Effective mass along ∇x from the ground state's density, in a tetragonal lattice with space group P4₂mc

In the infinite continuum, H = −∇² + (∇²√ρ)/√ρ has ground state √ρ, where

ρ = 1 + 0.1 C₁ − 0.15 C₂ − 0.35 C₃
C₁ = cos x + cos y
C₂ = cos x cos z − cos y cos z
C₃ = sin 2z

The coordinates are the phases of the reciprocal basis vectors, in which ∇² = ∂x² + ∂y² + 0.75∂z². For small k along ∇x the lowest band is φ|k|². Bound φ = m/m*, which is also a mean-field condensate's superfluid fraction at this density.

Bounds are rounded outwards (lower ones down, upper ones up). Percentages come from the printed numbers.

For periodic u, the state √ρ exp(iκ(x + u)) has energy κ²J, where J = ⟨ρ|∇(x + u)|²⟩ is a mean over the cell. The best u is exact to order κ², so φ = min J. Subdividing the cell proves 0.42 ≤ ρ ≤ 1.58, so φ ≥ 0.42. By Cauchy–Schwarz, any conserved current also gives a lower bound. A uniform one gives φ ≥ 1/⟨1/ρ⟩ ≥ 0.90, and straight streamlines (Leggett) the mean of each line's harmonic mean, φ ≥ 0.98. At fixed x, ρ averages to 1 + 0.1 cos x, so the best u(x) gives the harmonic mean of that, φ ≤ 0.9950.

Any u has a residual r = ∇·ρ∇(x + u), and correcting it would lower J by exactly ⟨r (−∇·ρ∇)⁻¹ r⟩. Replacing ρ there by its extremes puts the minimum between J − R/0.42 and J − R/1.58, where R = ⟨r (−∇²)⁻¹ r⟩. These eleven waves are needed, with −∇²f = tf:

wave | t | mean square
f₁ = sin x | 1 | 1/2
f₂ = sin x cos z | 1.75 | 1/4
f₃ = sin x sin z | 1.75 | 1/4
f₄ = sin x cos y | 2 | 1/4
f₅ = sin x cos y cos z | 2.75 | 1/8
f₆ = sin 2x | 4 | 1/2
f₇ = sin x sin 2z | 4 | 1/4
f₈ = sin 2x cos z | 4.75 | 1/4
f₉ = sin x cos y cos 2z | 5 | 1/8
f₁₀ = sin 2x cos 2z | 7 | 1/4
f₁₁ = sin x sin 3z | 7.75 | 1/4

∇x·∇C₁ = −f₁, ∇x·∇C₂ = −f₂ and ∇x·∇C₃ = 0. So u = 0 has r = −0.1 f₁ + 0.15 f₂ and R = 0.1²×(1/2)/1 + 0.15²×(1/4)/1.75 ≈ 0.008214, giving 0.9804 ≤ φ ≤ 0.9949. Next vary u in f₁ and f₂.

−∇·(C₁∇f₁) = f₄ + f₆
−∇·(C₂∇f₁) = −f₅ + f₈
−∇·(C₃∇f₁) = f₇
−∇·(C₁∇f₂) = (7/4) f₅ + (11/8) f₈
−∇·(C₂∇f₂) = −(1/2) f₄ + (1/2) f₆ − (5/4) f₉ + (7/8) f₁₀
−∇·(C₃∇f₂) = (1/8) f₃ + (13/8) f₁₁

With coefficients c₁ and c₂, J = 1 + 0.1 c₁ − 0.075 c₂ + 0.5 c₁² + 0.4375 c₂². Near its minimum, u = −0.1 f₁ + 0.09 f₂ has J ≈ 0.991794 and
r = −0.0075 f₂ + 0.0039375 f₃ + 0.00325 f₄ − 0.00075 f₅ + 0.01675 f₆ − 0.035 f₇ − 0.027375 f₈ − 0.016875 f₉ + 0.0118125 f₁₀ + 0.0511875 f₁₁.
Then R ≈ 0.0002593 (its largest parts being 33% from f₁₁, 30% from f₇ and 15% from f₈), so 0.99117 ≤ φ ≤ 0.99163. The best u has the symmetry of ∇x·∇ρ, and all such waves up to a cutoff give:

symmetrized waves in u | J ≤ | φ ≥ | φ ≤ | width/(1 − φ) | time
3 with t ≤ 1.75 | 0.99179 | 0.99121 | 0.99164 | 5.1% | 1 ms
9 with t ≤ 4 | 0.99167 | 0.99135 | 0.99159 | 2.8% | 0.9 ms
21 with t ≤ 7 | 0.99162 | 0.99141 | 0.99157 | 1.9% | 1 ms
49 with t ≤ 11.75 | 0.991530 | 0.991512 | 0.991525 | 0.15% | 1 ms
111 with t ≤ 20 | 0.99152197 | 0.99152060 | 0.99152161 | 0.012% | 2 ms
245 with t ≤ 35 | 0.99152144 | 0.99152115 | 0.99152136 | 0.0025% | 5 ms

So 1.00855114 ≤ m*/m ≤ 1.00855136. Second order in ρ − 1 gives 1 − 0.008214, which is provably too high, by about 3.1% of 1 − φ. Along ∇z, φ lies in [0.93017, 0.93018], so that direction is heavier.

Changing the modulation gives:

ρ | second order | certified φ
1 + 0.05 C₁ − 0.075 C₂ − 0.175 C₃ | 0.99795 | [0.99793, 0.99794]
1 − 0.15 C₂ − 0.35 C₃ | 0.99679 | [0.99667, 0.99668]
1 + 0.1 C₁ − 0.35 C₃ | 0.99500 | [0.99489, 0.99490]
1 + 0.1 C₁ − 0.15 C₂ | 0.99179 | [0.99169, 0.99170]